Is there a gap in a qutrit chain with the move 01 ↔ 02?

Each site of an infinite chain has the states |0⟩, |1⟩, |2⟩, and H = Σhᵢ, where hᵢ acts on 2 consecutive sites as 2P₁ + P₂, with orthogonal projectors on
P₁: 2|01⟩ + 3|02⟩
P₂: |20⟩
Bound Δ, the infimum of the positive spectrum over all finite defects and domain walls between zero-energy states.

All bounds are rounded outwards (lower ones down, upper ones up). The percentage width comes from the printed bounds.

The moves conserve the count N(1) + N(2). Up to period 3, the repeating patterns on which no term acts are 0, 1, 2, 12, 112 and 122.

Upper bounds. H maps a finite defect in such patterns only to other shapes and positions of it, and any positive level among these is at least Δ. A search of thousands of defects for low levels gave these examples:
- …000 111… and …000 2 111… form a closed class, which stays in place. On it 13H = [[8,12], [12,18]]. Here there is 1 zero mode, and the next level is 2.
- …222 000… cannot move. On it H = 1.
- …000 1 000… and …000 2 000… form a closed class, which stays in place. On it 13H = [[8,12], [12,31]]. Here the lowest level is (39 − √1105)/26 ≤ 0.221480.

On 3 sites, h₁+h₂ splits the strings on which it acts into connected classes:
001 002 (and 3 more with this spectrum): [[8,12], [12,18]]/13, eigenvalues 0, 2
010 020: [[8,12], [12,31]]/13, characteristic polynomial 13x² − 39x + 8, eigenvalues (39 − √1105)/26, (39 + √1105)/26
120 (and 2 more with this spectrum): 1
201 202: [[21,12], [12,31]]/13, eigenvalues 1, 3

A short certificate, checked exactly, is M = {h₁,h₂} + ΣᵢΣ_P aᵢ(P) g(P) Pᵢ ≥ 0, where h = Σg(P) P:
projector | g | a₁, a₂ | g − Σa
P₁ | 2 | 1.78, 0.01 | 0.21
P₂ | 1 | 0.01, 0.78 | 0.21
The anticommutators have total weight 1 at distance 1, as in H², and farther terms commute and have products ≥ 0. So the translates of M add up to at most H² − 0.21H, and Δ ≥ 0.21. On each class of connected states on which a term acts, M is
001 002 (and 1 more with this spectrum): [[4,6], [6,9]]/650, eigenvalues 0, 1/50
010 020: [[712,1668], [1668,3909]]/650, eigenvalues 0.000328, 7.11
011 021 (and 1 more with this spectrum): [[356,534], [534,801]]/325, eigenvalues 0, 89/25
120 (and 1 more with this spectrum): 39/50
200: 1/100
201 202: [[1621,2412], [2412,3631]]/1300, eigenvalues 1/100, 403/100

Lower bounds. Let εₘ be the least nonzero level of m consecutive terms with open ends. Terms more than 1 apart commute, so their products are ≥ 0, and ‖h‖ ≤ 2. Squaring the block and adding its translates, as Knabe did, then gives Δ ≥ (mεₘ − 2)/(m − 1), which no length below makes positive. Gosset and Mozgunov's weights j(m + 1 − j) on the terms give (ε₇ − 1/6) at m = 7. More flexibly, a semidefinite program makes Σᵢⱼhᵢhⱼ/(m − |i − j|) − γΣhᵢ/m + Y⊗1 − 1⊗Y ≥ 0 on the block, where Y acts on the excited states of m − 1 terms, within each class of strings that they connect. Over all translates Y cancels and only distant products are missing, so H² ≥ γH and Δ ≥ γ.
m | largest matrix | εₘ ≥ | in the class of | Gosset–Mozgunov | unknowns in Y | γ | seconds
2 | 2 | 0.2214 | 010 | none | 2 | 0.221479 | 0.03
3 | 4 | 0.2214 | 0010 | none | – | not run | 0.01
4 | 4 | 0.2214 | 00010 | none | – | not run | 0.03
5 | 8 | 0.2214 | 000010 | none | – | not run | 0.07
6 | 8 | 0.2214 | 0000010 | 0.00737 | – | not run | 0.3
7 | 16 | 0.2214 | 00000010 | 0.0547 | – | not run | 0.3

What mattered at m = 2. Each version of that inequality is limited by a worst block state (uncertified), whose products at distance 0, 1, … add up to about the best γ, in units of its energy. With Y = 0 it has 40, 60% of its energy on successive terms, whereas Y forces equal shares.
version | % of its energy in the leading parts of h | products by distance | γ
Y = 0 | P₂: 60, P₁: 40 | 1.396, −2.302 | none
full | P₂: 70, P₁: 30 | 1.305, −1.083 | 0.221479

So 0.221479 ≤ Δ ≤ 0.221480, a width of under 0.001% of the upper bound.